Which excitation classes a density-matrix bound needs: H₂BAsH₂, (8e, 8o)

The model geometry is Cs, with these bond lengths in Å: B–As 1.99; B–H1, B–H2 1.20; As–H3, As–H4 1.51. Angles: H1–B–As 120°, H3–As–B 100°. Dihedrals: H1–B–As–H3 45°, H2–B–As–H3 −144°. H is the Coulomb Hamiltonian of 8 electrons in the 8 natural orbitals of a ¹A′ CASSCF/cc-pVDZ solution, with 17 inner orbitals (12 a′, 5 a″) kept full. This finite model is defined by its integrals in double precision, and its lower bounds say nothing about the continuum.

Orbitals (Cs labels; main atomic weights):
1 (a′): σ(B–As); As 4p 48%, As 4s 15%, B 2s 13%
2 (a′): σ(B–H); H1/H2 1s 46%, B 2s 24%
3 (a″): σ(B–H); B 2p 51%, H1/H2 1s 48%
4 (a′): σ(B–As); As 4p 65%, B 2p 23%
5 (a′): σ*(B–As); B 2p 38%, As 4p 29%, non-valence 15%
6 (a′): σ*(B–As, B–H); B 2s 32%, H1/H2 1s 26%, B 2p 19%, non-valence 14%
7 (a″): σ*(B–H); H1/H2 1s 50%, B 2p 43%
8 (a′): σ*(B–As, B–H); B 2p 40%, H1/H2 1s 21%, non-valence 23%

The determinant Φ with occupations |22220000⟩ lies at −2261.1501 hartree. E is H's lowest singlet eigenvalue, in millihartree (mEh) from there, and −E will be called the correlation energy. If operators are sorted by whether each index is filled or empty in Φ, which classes tighten the lower bound?

Energy bounds are rounded outwards (lower ones down, upper ones up). The gaps and percentages that follow come from the printed numbers.

⟨H⟩ is linear in the one- and two-electron density matrices (the moments), so its minimum under conditions that every state obeys is a lower bound, here certified in interval arithmetic. The minimizing moments are called the optimum. With annihilators a, occupations n = a†a and their total N, ⟨B†B⟩ ≥ 0 for any linear combination B of monomials aa (D), a†a† (Q) or a†a (G). For aaa (T1) or a†aa (T2), the three-electron terms cancel in ⟨B†B + BB†⟩ ≥ 0. The moments are spin-invariant, and obey the sum rules ⟨X(N − 8)⟩ = ⟨XS_z⟩ = 0 for X = 1 or a†a.

Full CI (924 ¹A′ functions) gives a state Ψ with the leading weights |22220000⟩ 0.956, |22202000⟩ 0.011, |21120110⟩ 0.0036, |22020020⟩ 0.0034, |12211100⟩ 0.0027, |21120011⟩ 0.0026 and occupations 1.986, 1.983, 1.979, 1.962, 0.034, 0.019, 0.018, 0.018. Ψ proves E ≤ −59.4071 and is numerically exact, so a lower bound's gap to that is its own slack. DQG gives E ≥ −67.54 in 0.3 s, a gap of 8.1329 mEh, or 14% of the correlation energy.

Write o for an annihilator on the filled orbitals 1, 2, 3 and 4, and v for one on the empty 5, 6, 7 and 8. The column Φ has ⟨B†B⟩, or ⟨B†B + BB†⟩, in Φ for a monomial B on distinct spin orbitals. Moments are uncertified. Barring one class of monomials from the B of DQG gives:
class | monomials | Φ | E ≥ without it | factor on the gap
oo (D) | C(8,2) = 28 | 1 | −69.55 | ×1.25
ov (D) | 8×8 = 64 | 0 | −68.47 | ×1.11
vv (D) | C(8,2) = 28 | 0 | −69.69 | ×1.26
o†o† (Q) | C(8,2) = 28 | 0 | −70.59 | ×1.38
o†v† (Q) | 8×8 = 64 | 0 | −67.97 | ×1.05
v†v† (Q) | C(8,2) = 28 | 1 | −70.44 | ×1.36
o†o (G) | 8×8 = 64 | 0 | −90.8 | ×3.86
o†v (G) | 8×8 = 64 | 0 | −253.4 | ×23.9
v†o (G) | 8×8 = 64 | 1 | −246.9 | ×23.1
v†v (G) | 8×8 = 64 | 0 | −87.3 | ×3.43

Without vv, the optimum violates D, for example on orbitals 4 [σ(B–As)], 5 [σ*(B–As)] and 7 [σ*(B–H)]. Take B₁ = a₄↓a₄↑, B₂ = a₅↓a₅↑ and B₃ = a₇↓a₇↑.
rounded mean of | Ψ | optimum
B₁†B₁ = n₄↑n₄↓ | 0.9763 | 0.9761
B₂†B₂ = n₅↑n₅↓ | 0.0127 | 0.0134
B₃†B₃ = n₇↑n₇↓ | 0.0044 | 0.0040
B₁†B₂ = a†₄↑a†₄↓a₅↓a₅↑ | −0.1045 | −0.1134
B₁†B₃ = a†₄↑a†₄↓a₇↓a₇↑ | −0.0074 | −0.0307
B₂†B₃ = a†₅↑a†₅↓a₇↓a₇↑ | 0.0013 | −0.0041
For B = B₁ + 5B₂ + 4B₃, the last column gives ⟨B†B⟩ = 0.9761 + 25×0.0134 + 16×0.0040 − 10×0.1134 − 8×0.0307 − 40×0.0041 = −0.1685, against 0.3120 in Ψ.

Without o†o†, the optimum violates Q, for example on orbitals 1 [σ(B–As)], 3 [σ(B–H)] and 6 [σ*(B–As, B–H)]. Take B₁ = a†₆↑a†₆↓, B₂ = a†₃↑a†₃↓ and B₃ = a†₁↑a†₁↓.
rounded mean of | Ψ | optimum
B₁†B₁ = (1−n₆↑)(1−n₆↓) = 1 − n₆↑ − n₆↓ + n₆↑n₆↓ | 0.9841 | 0.9818
B₂†B₂ = (1−n₃↑)(1−n₃↓) = 1 − n₃↑ − n₃↓ + n₃↑n₃↓ | 0.0057 | 0.0039
B₃†B₃ = (1−n₁↑)(1−n₁↓) = 1 − n₁↑ − n₁↓ + n₁↑n₁↓ | 0.0028 | 0.0030
B₁†B₂ = a₆↓a₆↑a†₃↑a†₃↓ = a†₃↑a†₃↓a₆↓a₆↑ | −0.0305 | −0.0452
B₁†B₃ = a₆↓a₆↑a†₁↑a†₁↓ = a†₁↑a†₁↓a₆↓a₆↑ | −0.0257 | −0.0451
B₂†B₃ = a₃↓a₃↑a†₁↑a†₁↓ = a†₁↑a†₁↓a₃↓a₃↑ | 0.0008 | −0.0047
For B = B₁ + 7B₂ + 7B₃, the last column gives ⟨B†B⟩ = 0.9818 + 49×0.0039 + 49×0.0030 − 14×0.0452 − 14×0.0451 − 98×0.0047 = −0.4049, against 0.6922 in Ψ.

Without o†v, the optimum violates G, for example on orbitals 3 [σ(B–H)], 4 [σ(B–As)], 5 [σ*(B–As)] and 7 [σ*(B–H)]. Take B₁ = a†₇↓a₃↓, B₂ = a†₅↑a₄↑ and B₃ = a†₃↑a₇↑.
rounded mean of | Ψ | optimum
B₁†B₁ = n₃↓(1−n₇↓) = n₃↓ − n₃↓n₇↓ | 0.987 | 0.953
B₂†B₂ = n₄↑(1−n₅↑) = n₄↑ − n₄↑n₅↑ | 0.979 | 0.946
B₃†B₃ = (1−n₃↑)n₇↑ = n₇↑ − n₃↑n₇↑ | 0.007 | 0.047
B₁†B₂ = a†₃↓a₇↓a†₅↑a₄↑ = −a†₃↓a†₅↑a₇↓a₄↑ | 0.003 | 0.001
B₁†B₃ = a†₃↓a₇↓a†₃↑a₇↑ = a†₃↑a†₃↓a₇↓a₇↑ | −0.059 | −0.208
B₂†B₃ = a†₄↑a₅↑a†₃↑a₇↑ = −a†₃↑a†₄↑a₇↑a₅↑ | −0.010 | −0.191
For B = B₁ + B₂ + 4B₃, the last column gives ⟨B†B⟩ = 0.953 + 0.946 + 16×0.047 + 2×0.001 − 8×0.208 − 8×0.191 = −0.539, against 1.532 in Ψ.

Now add one three-index class to DQG. An eigenvalue is the least value of a condition's mean square over B with coefficients of norm 1, here at the DQG optimum (– if above −10⁻⁵).
class | monomials | Φ | eigenvalue | E ≥ | gap closed
ooo (T1) | C(8,3) = 56 | 1 | – | −67.54 | 0%
oov (T1) | C(8,2)×8 = 224 | 0 | −0.0042 | −64.99 | 31%
ovv (T1) | 8×C(8,2) = 224 | 0 | −0.0042 | −64.96 | 32%
vvv (T1) | C(8,3) = 56 | 1 | – | −67.54 | 0%
o†oo (T2) | 8×C(8,2) = 224 | 0 | −0.0026 | −67.29 | 3.1%
o†ov (T2) | 8×8×8 = 512 | 0 | −0.0045 | −64.74 | 34%
o†vv (T2) | 8×C(8,2) = 224 | 1 | – | −67.54 | 0%
v†oo (T2) | 8×C(8,2) = 224 | 1 | – | −67.54 | 0%
v†ov (T2) | 8×8×8 = 512 | 0 | −0.0040 | −64.51 | 37%
v†vv (T2) | 8×C(8,2) = 224 | 0 | −0.00082 | −67.44 | 1.2%

Within v†ov, the DQG optimum violates T2, for example on orbitals 3 [σ(B–H)], 4 [σ(B–As)], 5 [σ*(B–As)] and 7 [σ*(B–H)]. Take B₁ = a†₇↓a₅↑a₃↑ and B₂ = a†₅↓a₅↑a₄↑ (braces are anticommutators).
rounded mean of | Ψ | DQG
{B₁†, B₁} = n₃↑n₅↑(1−n₇↓) + (1−n₃↑)(1−n₅↑)n₇↓ = n₇↓ + n₃↑n₅↑ − n₃↑n₇↓ − n₅↑n₇↓ | 0.0209 | 0.0186
{B₂†, B₂} = n₄↑n₅↑(1−n₅↓) + (1−n₄↑)(1−n₅↑)n₅↓ | 0.0006 | −0.0004
{B₁†, B₂} = −[n₅↑ + (1−n₅↑)]a†₃↑a†₅↓a₇↓a₄↑ = −a†₃↑a†₅↓a₇↓a₄↑ | 0.0012 | 0.0042
The last column's −0.0004 for B₂ is already impossible, and the cross term makes it worse. For B = B₁ − 3B₂, ⟨B†B + BB†⟩ = 0.0186 − 9×0.0004 − 6×0.0042 = −0.0102, against 0.0191 in Ψ. Alone, this 2×2 block gives E ≥ −67.44, closing 1.2% of the gap.

Two classes in the same B also bring their cross terms. The best six of the 21 pairs within T1 or T2:
pair | their separate shares | E ≥ | gap closed
o†vv with v†ov | 0% and 37% | −62.45 | 63%
oov with vvv | 31% and 0% | −62.58 | 61%
o†ov with v†oo | 34% and 0% | −62.78 | 59%
o†oo with v†ov | 3.1% and 37% | −63.00 | 56%
o†ov with v†vv | 34% and 1.2% | −63.01 | 56%
o†ov with v†ov | 34% and 37% | −63.30 | 52%

Across o†vv and v†ov, the DQG optimum violates T2, for example on orbitals 4 [σ(B–As)], 5 [σ*(B–As)] and 6, 8 [σ*(B–As, B–H)]. Take B₁ = a†₄↓a₈↓a₅↑, B₂ = a†₅↓a₆↓a₄↑ and B₃ = a†₆↑a₅↑a₄↑, with {B₁†, B₂} = 0.
rounded mean of | Ψ | DQG
{B₁†, B₁} = (1−n₄↓)n₅↑n₈↓ + n₄↓(1−n₅↑)(1−n₈↓) = n₄↓ − n₄↓n₅↑ − n₄↓n₈↓ + n₅↑n₈↓ | 0.9715 | 0.9727
{B₂†, B₂} = n₄↑(1−n₅↓)n₆↓ + (1−n₄↑)n₅↓(1−n₆↓) | 0.0180 | 0.0161
{B₃†, B₃} = n₄↑n₅↑(1−n₆↑) + (1−n₄↑)(1−n₅↑)n₆↑ | 0.0031 | 0.0006
{B₁†, B₃} = −[n₅↑ + (1−n₅↑)]a†₆↑a†₈↓a₄↓a₄↑ = −a†₆↑a†₈↓a₄↓a₄↑ | −0.0240 | −0.0282
{B₂†, B₃} = [n₄↑ + (1−n₄↑)]a†₆↑a†₆↓a₅↓a₅↑ = a†₆↑a†₆↓a₅↓a₅↑ | 0.0034 | 0.0033
For B = B₁ − 4B₂ + 21B₃, the last column gives ⟨B†B + BB†⟩ = 0.9727 + 16×0.0161 + 441×0.0006 − 42×0.0282 − 168×0.0033 = −0.2439, against 1.0474 in Ψ. Alone, this 3×3 block gives E ≥ −67.52, closing 0.2% of the gap.

Across oov and vvv, the DQG optimum violates T1, for example on orbitals 1, 4 [σ(B–As)], 5 [σ*(B–As)] and 7 [σ*(B–H)]. Take B₁ = a₇↓a₇↑a₅↑ and B₂ = a₅↑a₄↑a₁↓.
rounded mean of | Ψ | DQG
{B₁†, B₁} = n₅↑n₇↑n₇↓ + (1−n₅↑)(1−n₇↑)(1−n₇↓) = 1 − n₅↑ − n₇↑ − n₇↓ + n₅↑n₇↑ + n₅↑n₇↓ + n₇↑n₇↓ | 0.9704 | 0.9747
{B₂†, B₂} = n₁↓n₄↑n₅↑ + (1−n₁↓)(1−n₄↑)(1−n₅↑) | 0.0010 | −0.0001
{B₁†, B₂} = [n₅↑ + (1−n₅↑)]a†₇↑a†₇↓a₄↑a₁↓ = a†₇↑a†₇↓a₄↑a₁↓ | 0.0040 | 0.0265
The last column's −0.0001 for B₂ is already impossible, and the cross term makes it worse. For B = B₁ − 23B₂, ⟨B†B + BB†⟩ = 0.9747 − 529×0.0001 − 46×0.0265 = −0.2972, against 1.3154 in Ψ. Alone, this 2×2 block gives E ≥ −67.50, closing 0.5% of the gap.

From the best pair, classes are added according to the eigenvalue that they expose at the last optimum.
added | eigenvalue | spin-adapted operators | E ≥ | gap over −E | DQG gap closed | seconds
o†vv, v†ov | −0.0065 | 280 | −62.45 | 5.1% | 63% | 0.5
o†oo | −0.0031 | 368 | −60.747 | 2.3% | 84% | 0.7
o†ov | −0.0010 | 560 | −60.177 | 1.3% | 91% | 2.0
v†vv | −0.00033 | 648 | −59.764 | 0.60% | 96% | 2.9
v†oo | −0.00014 | 736 | −59.5277 | 0.20% | 99% | 3.6
ooo, oov, ovv, vvv | not calculated | 960 | −59.5276 | 0.20% | 99% | 4.3

With 29% of the operators, o†vv and v†ov bring 64% of what all of T1 and T2 bring.